A lower bound worked in full for cyclopentadienone (C₅H₄O) with C1–O at 2 Å, (4e, 4o)

The model geometry is planar C2v, with these bond lengths in Å: C1–O 1.20; C1–C2, C1–C5 1.50; C2–C3, C4–C5 1.33; C3–C4 1.48; C2–H1, C5–H4 1.07; C3–H2, C4–H3 1.08. Angles: C5–C1–C2 105°, H1–C2–C1 123°, H2–C3–C2 128°. From there C1–O is set to 2 Å, the pieces moving rigidly. H is the Coulomb Hamiltonian of 4 electrons in the 4 natural orbitals of a ¹A₁ CASSCF/6-31G solution, with 19 inner orbitals (10 a₁, 1 a₂, 1 b₁, 7 b₂) kept full.

Orbitals (C2v labels; main atomic weights):
1 (a₁): σ(C1–O); O 2p 58%, C1 2p 31%
2 (b₁): π(C1–O); O 2p 57%, C1 2p 34%
3 (b₁): π*(C1–O); C1 2p 44%, O 2p 43%
4 (a₁): σ*(C1–O); O 2p 42%, C1 2p 38%

With E_pq = Σ_σ a†_pσ a_qσ, and leaving out the constant energy of the nuclei and inner orbitals, H = Σ h_pq E_pq + ½ Σ (pq|rs)(E_pq E_rs − δ_qr E_ps). The integrals below, rounded to whole millihartrees (mEh), define this finite model, whose lower bounds say nothing about the continuum. Those not related to them by permutation symmetry are zero.
h₁₁ = −1892, h₂₂ = −1660, h₃₃ = −1536, h₄₄ = −1649, h₁₄ = −206, h₂₃ = 339
(11|11) = 539, (22|22) = 447, (33|33) = 432, (44|44) = 574, (11|22) = 446, (11|33) = 430, (11|44) = 545, (22|33) = 433, (22|44) = 458, (33|44) = 451
(12|12) = 24, (13|13) = 18, (14|14) = 214, (23|23) = 207, (24|24) = 22, (34|34) = 25
(11|14) = 64, (11|23) = −100, (12|13) = −2, (12|24) = 1, (12|34) = −23, (13|24) = −19, (13|34) = −1, (14|22) = 73, (14|23) = −172, (14|33) = 41, (14|44) = 47, (22|23) = −114, (23|33) = −73, (23|44) = −83

Enclose its lowest singlet energy E by a trial state and a certificate short enough to check.

Energy bounds are rounded outwards (lower ones down, upper ones up), and floors on eigenvalues and the certificate's constant are rounded down. Gaps come from the printed energies.

The determinant Φ with occupations |2200⟩ has E₀ = 2h₁₁ + 2h₂₂ + (11|11) + (22|22) + 4(11|22) − 2(12|12) = −4382. These orthogonal functions have its spin:
E₃₂²Φ/2, with coupling to Φ (23|23) = 207, lies −2h₂₂ + 2h₃₃ − (22|22) + (33|33) − 4(11|22) + 4(11|33) + 2(12|12) − 2(13|13) = 181 above it
E₄₁²Φ/2, with coupling to Φ (14|14) = 214, lies −2h₁₁ + 2h₄₄ − (11|11) + (44|44) − 4(11|22) + 4(22|44) + 2(12|12) − 2(24|24) = 573 above it
E₃₁²E₄₂²Φ/4, with coupling to Φ 0
E₃₂E₄₁Φ, with squared norm 4 and coupling to Φ −2(13|24) + 4(14|23) = −650
On Φ and these, H − E₀ has the lower triangle [0; 207, 181; 214, 0, 573; 0, 214, 207, 772; −650, −642, −642, −650, 3138]. The coefficients 1, −0.53, −0.27, 0.22, 0.07 give E ≤ −4382 − 303.2368/1.4218 ≤ −4595.27. Full CI, which is numerically exact, gives E ≤ −4610.971, so the correlation energy E₀ − E is 228.971 mEh.

On 4 electrons, H is a sum over pairs of K = (h + h′)/3 + v, where h and h′ act on the pair's two electrons and v is their repulsion. A singlet has on average 3 singlet and 3 triplet pairs. Each costs at least K's lowest eigenvalue for its spin (the D condition). The normalized pair 11 has 2×(−1892)/3 + 539 = −722.3, and 12 has (−1892 − 1660)/3 + 446 ± 24. Here are K's blocks, as rounded lower triangles, each with a floor on its eigenvalues that was proved by exact elimination.
Singlet 11, 14, 22, 23, 33, 44: [−722.3; −6.6, −421.3; 24.0, 1.4, −659.7; −2.8, −42.0, −1.4, −425.3; 18.0, −1.4, 207.0, 56.6, −592.0; 214.0, −30.6, 22.0, 0, 25.0, −525.3] ≥ −861.0
Singlet 12, 13, 24, 34: [−714.0; 11.0, −694.7; 5.3, −195.0, −623.0; −191.0, −28.7, 30.0, −585.7] ≥ −863.3
Triplet 12, 13, 24, 34: [−762.0; 15.0, −730.7; −3.3, 149.0, −667.0; 153.0, 26.7, 30.0, −635.7] ≥ −870.8
Triplet 14, 23: [−849.3; −4.0, −839.3] ≥ −850.8
So E ≥ −3×863.3 − 3×870.8 = −5202.3, a gap of 258% of the correlation energy.

Holes give the Q condition. The full shell has the Fock elements F₁₁ = −1892 + 539 + 2×446 − 24 + 2×430 − 18 + 2×545 − 214 = 1233, F₂₂ = −1660 + 447 + 2×446 − 24 + 2×433 − 207 + 2×458 − 22 = 1208, F₃₃ = −1536 + 432 + 2×430 − 18 + 2×433 − 207 + 2×451 − 25 = 1274, F₄₄ = −1649 + 574 + 2×545 − 214 + 2×458 − 22 + 2×451 − 25 = 1572, F₁₄ = 133 and F₂₃ = −212, and the energy tr(h + F) = −1450. Its 4 holes have −F for h and the same repulsion, and form 3 singlet and 3 triplet pairs.
Singlet 11, 14, 22, 23, 33, 44: [−283.0; 27.8, −176.0; 24.0, 1.4, −358.3; −2.8, −42.0, −61.3, −187.3; 18.0, −1.4, 207.0, −3.3, −417.3; 214.0, 3.8, 22.0, 0, 25.0, −474.0] ≥ −615.0
Singlet 12, 13, 24, 34: [−343.7; −31.3, −387.7; 29.7, −195.0, −446.7; −191.0, −4.3, −12.3, −472.7] ≥ −621.6
Triplet 12, 13, 24, 34: [−391.7; −27.3, −423.7; −27.7, 149.0, −490.7; 153.0, 2.3, −12.3, −522.7] ≥ −627.1
Triplet 14, 23: [−604.0; −4.0, −601.3] ≥ −606.9
So E ≥ −1450 − 3×621.6 − 3×627.1 = −5196.1, a gap of 256%.

Subtracting squares first does better. Let γ_pq = ⟨E_pq⟩ and Γ_pq,rs = Σ_στ ⟨a†_pσ a†_qτ a_sτ a_rσ⟩ = Γ_qp,sr = Γ_rs,pq in a real state, so that ⟨H⟩ = Σ h_pq γ_pq + ½ Σ (pr|qs) Γ_pq,rs. ‖B‖² is ⟨B†B⟩ summed over any spin components, P†_pq = a†_p↑a†_q↓ + a†_q↑a†_p↓ (one term if p = q), and T†_pq creates a normalized triplet pair.
s₁ = ‖E₁₄ − 0.85E₂₃ − 0.66E₃₂ + 0.46E₄₁‖² = 0.2116γ₁₁ + 0.4356γ₂₂ + 0.7225γ₃₃ + γ₄₄ + 1.2116Γ₁₄,₄₁ + 1.1581Γ₂₃,₃₂ + 0.92Γ₁₁,₄₄ − 2.102Γ₁₂,₄₃ − 2.3072Γ₁₃,₄₂ + 1.122Γ₂₂,₃₃
s₂ = ‖T†₁₄‖² = 3 − 1.5γ₁₁ − 1.5γ₄₄ + 0.5Γ₁₄,₁₄ − 0.5Γ₁₄,₄₁
s₃ = ‖P†₂₂ − 0.51P†₂₃ + 0.46P†₃₃‖² = 1.7318 − 1.2601γ₂₂ − 0.4717γ₃₃ + 1.4892γ₂₃ + 0.5Γ₂₂,₂₂ + 0.2601Γ₂₃,₂₃ + 0.2601Γ₂₃,₃₂ + 0.1058Γ₃₃,₃₃ − 1.02Γ₂₂,₂₃ + 0.46Γ₂₂,₃₃ − 0.4692Γ₂₃,₃₃
s₄ = ‖E₁₄ + 0.33E₄₁ − 0.28E₃₃ − 0.26E₃₂‖² = 0.1089γ₁₁ + 0.0676γ₂₂ + 0.0784γ₃₃ + γ₄₄ + 0.1456γ₂₃ + 1.1089Γ₁₄,₄₁ + 0.0676Γ₂₃,₃₂ + 0.0784Γ₃₃,₃₃ + 0.66Γ₁₁,₄₄ − 0.52Γ₁₂,₄₃ − 0.1716Γ₁₃,₄₂ − 0.7448Γ₁₃,₄₃ + 0.1456Γ₂₃,₃₃
s₅ = ‖P†₁₁ + 0.53P†₂₂ + 0.37P†₄₄ + 0.28P†₃₃‖² = 1.4962 − γ₁₁ − 0.2809γ₂₂ − 0.0784γ₃₃ − 0.1369γ₄₄ + 0.5Γ₁₁,₁₁ + 0.14045Γ₂₂,₂₂ + 0.0392Γ₃₃,₃₃ + 0.06845Γ₄₄,₄₄ + 0.53Γ₁₁,₂₂ + 0.28Γ₁₁,₃₃ + 0.37Γ₁₁,₄₄ + 0.1484Γ₂₂,₃₃ + 0.1961Γ₂₂,₄₄ + 0.1036Γ₃₃,₄₄
s₆ = ‖E₁₂ − 0.52E₄₃‖² = γ₂₂ + 0.2704γ₃₃ + Γ₁₂,₂₁ + 0.2704Γ₃₄,₄₃ − 1.04Γ₁₃,₂₄
s₇ = ‖E₁₃‖² = γ₃₃ + Γ₁₃,₃₁

In ⟨H⟩ − 132s₁ − 28.7s₂ − 53.4s₃ − 68s₄ − 34s₅ − 18.4s₆ − 16.5s₇, these coefficients change:
constant: −3×28.7 − 1.7318×53.4 − 1.4962×34 ≥ −229.45
γ₁₁: −1892 − 0.2116×132 + 1.5×28.7 − 0.1089×68 + 34 ≈ −1850.29
γ₂₂: −1660 − 0.4356×132 + 1.2601×53.4 − 0.0676×68 + 0.2809×34 − 18.4 ≈ −1663.66
γ₃₃: −1536 − 0.7225×132 + 0.4717×53.4 − 0.0784×68 + 0.0784×34 − 0.2704×18.4 − 16.5 ≈ −1630.32
γ₄₄: −1649 − 132 + 1.5×28.7 − 68 + 0.1369×34 ≈ −1801.3
γ₂₃: 678 − 1.4892×53.4 − 0.1456×68 ≈ 588.58
Γ₁₁,₁₁: 269.5 − 0.5×34 = 252.5
Γ₁₂,₂₁: 24 − 18.4 = 5.6
Γ₁₃,₃₁: 18 − 16.5 = 1.5
Γ₁₄,₁₄: 545 − 0.5×28.7 = 530.65
Γ₁₄,₄₁: 214 − 1.2116×132 + 0.5×28.7 − 1.1089×68 ≈ −6.99
Γ₂₂,₂₂: 223.5 − 0.5×53.4 − 0.14045×34 ≈ 192.02
Γ₂₃,₂₃: 433 − 0.2601×53.4 ≈ 419.11
Γ₂₃,₃₂: 207 − 1.1581×132 − 0.2601×53.4 − 0.0676×68 ≈ 35.64
Γ₃₃,₃₃: 216 − 0.1058×53.4 − 0.0784×68 − 0.0392×34 ≈ 203.69
Γ₃₄,₄₃: 25 − 0.2704×18.4 ≈ 20.02
Γ₄₄,₄₄: 287 − 0.06845×34 ≈ 284.67
Γ₁₁,₂₂: 24 − 0.53×34 = 5.98
Γ₁₁,₃₃: 18 − 0.28×34 = 8.48
Γ₁₁,₄₄: 214 − 0.92×132 − 0.66×68 − 0.37×34 = 35.1
Γ₁₂,₄₃: −344 + 2.102×132 + 0.52×68 ≈ −31.18
Γ₁₃,₂₄: −46 + 1.04×18.4 ≈ −26.86
Γ₁₃,₄₂: −344 + 2.3072×132 + 0.1716×68 ≈ −27.78
Γ₁₃,₄₃: 82 + 0.7448×68 ≈ 132.65
Γ₂₂,₂₃: −228 + 1.02×53.4 ≈ −173.53
Γ₂₂,₃₃: 207 − 1.122×132 − 0.46×53.4 − 0.1484×34 ≈ 29.29
Γ₂₂,₄₄: 22 − 0.1961×34 ≈ 15.33
Γ₂₃,₃₃: −146 + 0.4692×53.4 − 0.1456×68 ≈ −130.85
Γ₃₃,₄₄: 25 − 0.1036×34 ≈ 21.48
Sharing each, unrounded, among its equal moments gives new integrals, and a new K.
Singlet 11, 14, 22, 23, 33, 44: [−728.52; −6.60, −693.53; 5.98, 1.41, −725.05; −2.83, −42.00, 16.02, −643.24; 8.48, −1.41, 29.29, 46.21, −679.51; 35.10, −30.64, 15.33, 0, 21.48, −631.52] ≥ −740.23
Singlet 12, 13, 24, 34: [−719.71; −3.90, −728.70; 5.33, −27.32, −674.98; −34.59, −3.34, 15.10, −672.85] ≥ −740.28
Triplet 12, 13, 24, 34: [−730.91; 0.10, −731.70; −3.33, 0.46, −718.98; −3.41, 1.34, 15.10, −712.90] ≥ −732.09
Triplet 14, 23: [−679.56; −4.00, −714.53] ≥ −714.99
So E ≥ −229.45 − 3×740.28 − 3×732.09 = −4646.56, a gap of 16%, and with the short trial state −4646.56 ≤ E ≤ −4595.27.

What each square buys, with the weights optimized afresh each time:
square | E ≥ with those up to it | E ≥ with all but it
s₁ | −4769.3 | −5149
s₂ | −4722.5 | −4673.7
s₃ | −4700.0 | −4702.3
s₄ | −4682.8 | −4681.2
s₅ | −4662.4 | −4669.0
s₆ | −4659.6 | −4662.4
s₇ | −4646.2 | −4659.6

A semidefinite program over all squares of aa, a†a† and a†a (DQG) certifies −4618.59 (a gap of 3.3%, in 0.03 s). Adding T1 and T2′, the sums of two squares of cubic operators whose three-electron terms cancel, gives −4612.647 (a gap of 0.73%, in 0.08 s).